A one-dimensional cluster A₂BC with contact forces

The real line holds two bosons A of mass 9, one particle B of mass 1 and one particle C of mass 2. H = Σpᵢ²/2mᵢ + Σgᵢⱼδ(xᵢ − xⱼ) over six pairs (ħ = 1), where g(AA) = −1, g(AB) = −1, g(AC) = 0 and g(BC) = −4. Is A₂BC stable, and where is the bottom E of its spectrum?

Decimal bounds, including those on the margin of stability, are rounded outwards (lower ones down, upper ones up). Percentages come from the printed bounds.

A pair of reduced mass μ has the cusp exp(−κ|x|), with κ = −μg: κ(AA) = 1 × 9/2 = 9/2, κ(AB) = 1 × 9/10 = 9/10, κ(AC) = 0 × 18/11 = 0 and κ(BC) = 4 × 2/3 = 8/3. So A₂ is bound at −½ × 9/2 × 1 = −9/4, AB is bound at −½ × 9/10 × 1 = −9/20 and BC is bound at −½ × 8/3 × 4 = −16/3.

Hall–Post: the internal kinetic energy is the sum of the pairs' relative ones with weights (mᵢ + mⱼ)/21, and each weight divides that pair's energy. That gives E ≥ −(9/4)/(6/7) − 2 × (9/20)/(10/21) − (16/3)/(1/7) = −25109/600 ≥ −41.8484.

Barta: E is at least the least Hψ/ψ of any positive ψ. The product ψ of the six cusps cancels every δ, and decays in each gap at the rate a = Σκ of the pairs spanning it. With vᵢ = −∂ᵢ ln ψ/mᵢ, the six orderings up to reflection have
ordering | a | v | Hψ/ψ = −Σ½mv² | probability
AABC | 27/5, 9/5, 8/3 | −3/5, 2/5, −13/15, 4/3 | −81/50 − 18/25 − 169/450 − 16/9 = −337/75 | 0.4286
AACB | 27/5, 9/5, 67/15 | −3/5, 2/5, −4/3, 67/15 | −81/50 − 18/25 − 16/9 − 4489/450 = −1057/75 | 0.2559
ABAC | 27/5, 121/15, 8/3 | −3/5, −8/3, 3/5, 4/3 | −81/50 − 32/9 − 81/50 − 16/9 = −643/75 | 0.0956
ABCA | 27/5, 121/15, 27/5 | −3/5, −8/3, 4/3, 3/5 | −81/50 − 32/9 − 16/9 − 81/50 = −643/75 | 0.0472
ACAB | 27/5, 121/15, 67/15 | −3/5, −4/3, 2/5, 67/15 | −81/50 − 16/9 − 18/25 − 4489/450 = −1057/75 | 0.0571
BAAC | 67/15, 121/15, 8/3 | −67/15, −2/5, 3/5, 4/3 | −4489/450 − 18/25 − 81/50 − 16/9 = −1057/75 | 0.1156
The least value, in AACB, ACAB and BAAC, proves E ≥ −1057/75 ≥ −14.0934. The probabilities go as 1/Πa, and averaging with their unrounded values gives E ≤ −193/21 ≤ −9.1904.

The v need not be a gradient. Squaring ∂ᵢ + mᵢvᵢ proves E ≥ −max Σ½mv² whenever the separation speeds of two neighbours, before and after their exchange, add up to at least −2g: 2 for AA, 2 for AB, 0 for AC and 8 for BC. The optimum rounds to this, with v reversed and negated in mirror images.
ordering | v | Σ½mv²
AABC | −0.76, 0.24, −0.63, 2.7 | 10.34685
AACB | −0.61, 0.39, −0.87, 3.8 | 10.3358
ABAC | −0.83, −2.15, 0.72, 1.59 | 10.2722
ABCA | −0.78, −2.43, 1.57, 0.7 | 10.36015
ACAB | −0.52, −0.97, 0.29, 3.94 | 10.29795
BAAC | −3.73, −0.41, 0.59, 1.04 | 10.36095
In AACB, for instance, AA has 2 × 1 = 2, AC has −1.26 + 1.26 = 0 with ACAB and CB has 4.67 + 3.33 = 8 with AABC. Hence E ≥ −10.36095.

For an upper bound, let the rate in a gap depend freely on the two groups that it separates: a = 6 for A–ABC, 4 for B–A₂C, 3.8 for C–A₂B, 2.9 for A₂–BC and 8.3 for AB–AC.
ordering | probability, rounded to sum to 1 | v | Σ½mv² | contacts Σga
AABC | 0.2962 | −2/3, 31/90, −0.9, 1.9 | 6.549 | −6 − 2.9 − 15.2 = −24.1
AACB | 0.2813 | −2/3, 31/90, −0.55, 4 | 10.84 | −6 − 16 = −22
ABAC | 0.1035 | −2/3, −2.3, 0.5, 1.9 | 9.380 | −6 − 8.3 = −14.3
ABCA | 0.0655 | −2/3, −2.3, 1.15, 2/3 | 7.968 | −6 − 33.2 = −39.2
ACAB | 0.0983 | −2/3, −1.15, 43/90, 4 | 12.35 | −4
BAAC | 0.1552 | −4, −43/90, 0.5, 1.9 | 13.76 | −4 − 8.3 = −12.3
The unrounded entries give E ≤ −9.8465, and sums of 3, 8 and 24 such functions, with identical particles told apart and then symmetrized, give −9.9167, −9.9722 and −9.9878 (1.5 s).

Against E ≤ −9.9878, relative gaps are 319% for Hall–Post, 41% for Barta and 3.5% for the unrounded v, whose bound is −10.3344 (20 ms). Uncertified, the optimum's multipliers (and the trial state) give probability 0.309 (0.278) to AACB, 0.218 (0.271) to AABC and 0.216 (0.181) to BAAC, the trial state's three likeliest orderings, while ⟨δ⟩ is 4.80 (4.80) for AA, 2.22 (1.96) for AB, 1.42 (1.72) for AC and 2.86 (2.81) for BC.

The same bound on the fragments gives thresholds of −91/12 for A₂ + BC, at least −6.2737 for A + ABC, at least −3.8623 for C + A₂B, at least −2.2501 for B + A₂C and −9/20 for AB + AC. So A₂BC is stable, by at least 2.4044 and at most 2.7511, against A₂ + BC.